Sturmian bounds for LiHe₂H₄¹⁰⁺ as a centred square bipyramid

Nucleus 1 (charge 3) is at (0,0,0); nuclei 2–5 (charge 1) are at height z = 0, 2.5 from the z axis, at azimuths 0°, 90°, 180° and 270°; nucleus 6 (charge 2) is at (0,0,2); nucleus 7 (charge 2) is at (0,0,−2). They are held fixed. An electron in ℝ³, at distances r₁, …, r₇ from them, has H = −½Δ − 3/r₁ − 1/r₂ − 1/r₃ − 1/r₄ − 1/r₅ − 2/r₆ − 2/r₇ in atomic units. We enclose its ground energy E.

Bounds are rounded outwards (lower ones down, upper ones up), and the ratios Mv/v up for E's lower bound and down for its upper one. Gaps and percentages of −E come from the printed bounds.

The point group D₄h makes the sites within {2–5} and {6,7} equivalent. The table gives the distances Rᵢⱼ, the potential of the other charges Zⱼ, and ⟨H⟩ (rounded up) in each nucleus's own 1s orbital. Distances, overlaps and matrices are shown rounded, but used unrounded.
site | to 1 | to 2 | to 3 | to 4 | to 5 | to 6 | to 7 | Σ Zⱼ/Rᵢⱼ | 1s energy
1 | 0 | 2.5 | 2.5 | 2.5 | 2.5 | 2 | 2 | 3.60 | −8.09
2 | 2.5 | 0 | 3.54 | 5 | 3.54 | 3.20 | 3.20 | 3.22 | −3.67
6 | 2 | 3.20 | 3.20 | 3.20 | 3.20 | 0 | 4 | 3.25 | −5.24
Site 1 gives E ≤ −8.09, and merging all 11 units of charge gives E ≥ −60.5.

In the inner product of −½Δ + k²/2, k/rᵢ = Σₙ Pᵢₙ/n, where Pᵢₙ projects on the n² Sturmians of shell n about site i (hydrogen orbitals, all with exponent k). So H ≥ −k²/2 exactly when K = Σ ZᵢPᵢₙ/n is at most k (Birman–Schwinger). Past shell N, replacing 1/n by 1/(N+1) raises K and gives a lower bound on E, while replacing it by 0 gives an upper bound. As Σₙ Pᵢₙ = 1, either leaves a finite matrix.

For N = 1, K ≤ 5.5 + ½Σ ZᵢPᵢ₁, and that sum's nonzero eigenvalues are those of Mᵢⱼ = S(Rᵢⱼ)Zⱼ, with the overlap S(R) = (1+kR)e^(−kR). For a positive v, the top one lies between the least and greatest (Mv)ᵢ/vᵢ (Collatz–Wielandt). At k = 7.1, S(2) = 1.0×10⁻⁵ and the rest are under 0.0005. With v = 1 the greatest ratio is 3.001. So K ≤ 5.5 + 3.001/2 ≤ 7.1, and E ≥ −25.205.
For the upper bound, K ≥ Σ ZᵢPᵢ₁. At k = 2.95, S(2) = 0.019, S(2.5) = 0.0052, S(3.20) = 0.00083 and the rest are under 0.0005. With v = 1 on {1} alone the least ratio is 3.000. So K reaches 3.000 ≥ 2.95, and E ≤ −4.35125.

More shells, with k tuned, give these bounds in interval arithmetic. Only functions invariant under D₄h are needed, as the ground state is positive.
N | functions | tail 11/(N+1) | lower | upper | gap/(−E) | time
1 | 3 | 11/2 | −24.6 | −4.5 | 249% | 30 ms
2 | 8 | 11/3 | −16.1 | −4.5 | 144% | 30 ms
3 | 17 | 11/4 | −12.6 | −4.9 | 96% | 30 ms
4 | 29 | 11/5 | −10.7 | −5.6 | 63% | 30 ms
6 | 72 | 11/7 | −8.94 | −7.07 | 23% | 50 ms
8 | 142 | 11/9 | −8.47 | −7.65 | 10% | 70 ms
12 | 395 | 11/13 | −8.22 | −7.94 | 3.5% | 0.3 s
16 | 844 | 11/17 | −8.16 | −8.02 | 1.7% | 1.4 s
20 | 1545 | 11/21 | −8.132 | −8.058 | 0.92% | 4.7 s
From N = 12 to 20 the gap falls like N^−2.6. At N = 20 the printed upper bound still doesn't beat site 1's single orbital, −8.09. An uncertified Ritz calculation in 328 Gaussians gives −8.102.

A cut only misprices the weight beyond it. Here, uncertified, are the N = 20 trial state's weights ⟨Pᵢₙ⟩ in percent, the Gaussians' ⟨1/rᵢ⟩ = −∂E/∂Zᵢ, and the same derivative of the N = 2 lower bound.
site | n=1 | 2 | 3 | 4 | 5 | 6 | 7 | 8 | 9 | n>9 | ⟨1/rᵢ⟩ | at N=2
1 | 90.7 | 8.9 | 0.4 | <0.1 | <0.1 | <0.1 | <0.1 | <0.1 | <0.1 | <0.1 | 3.00 | 5.67
2 | <0.1 | <0.1 | 0.3 | 2.1 | 8.8 | 19.7 | 21.2 | 11.5 | 7.5 | 28.9 | 0.400 | 1.89
6 | <0.1 | 0.3 | 2.5 | 10.7 | 23.1 | 22.4 | 11.0 | 7.1 | 4.5 | 18.4 | 0.502 | 1.89
So ⟨−½Δ⟩ ≈ −8.102 + 3×3.00 + 4×0.400 + 4×0.502 ≈ 4.5. Cutting only some sites from 16 shells to 2 drops the lower bound from −8.156 to −11.50 for {2–5} (41% of −E), −11.12 for {6,7} (37%) and −8.157 for {1} (0.012%).

Changing the charge of {1}, at N = 16:
charge | E
0.75 | [−4.243, −4.193]
1.5 | [−4.860, −4.835]
2.25 | [−6.165, −6.118]
3 | [−8.16, −8.02]
3.75 | [−10.75, −10.47]
4.5 | [−13.92, −13.45]
E is concave in it, with slope −⟨1/r₁⟩. So the chords from 3 to 2.25 and 3.75 prove 2.4 ≤ ⟨1/r₁⟩ ≤ 3.64.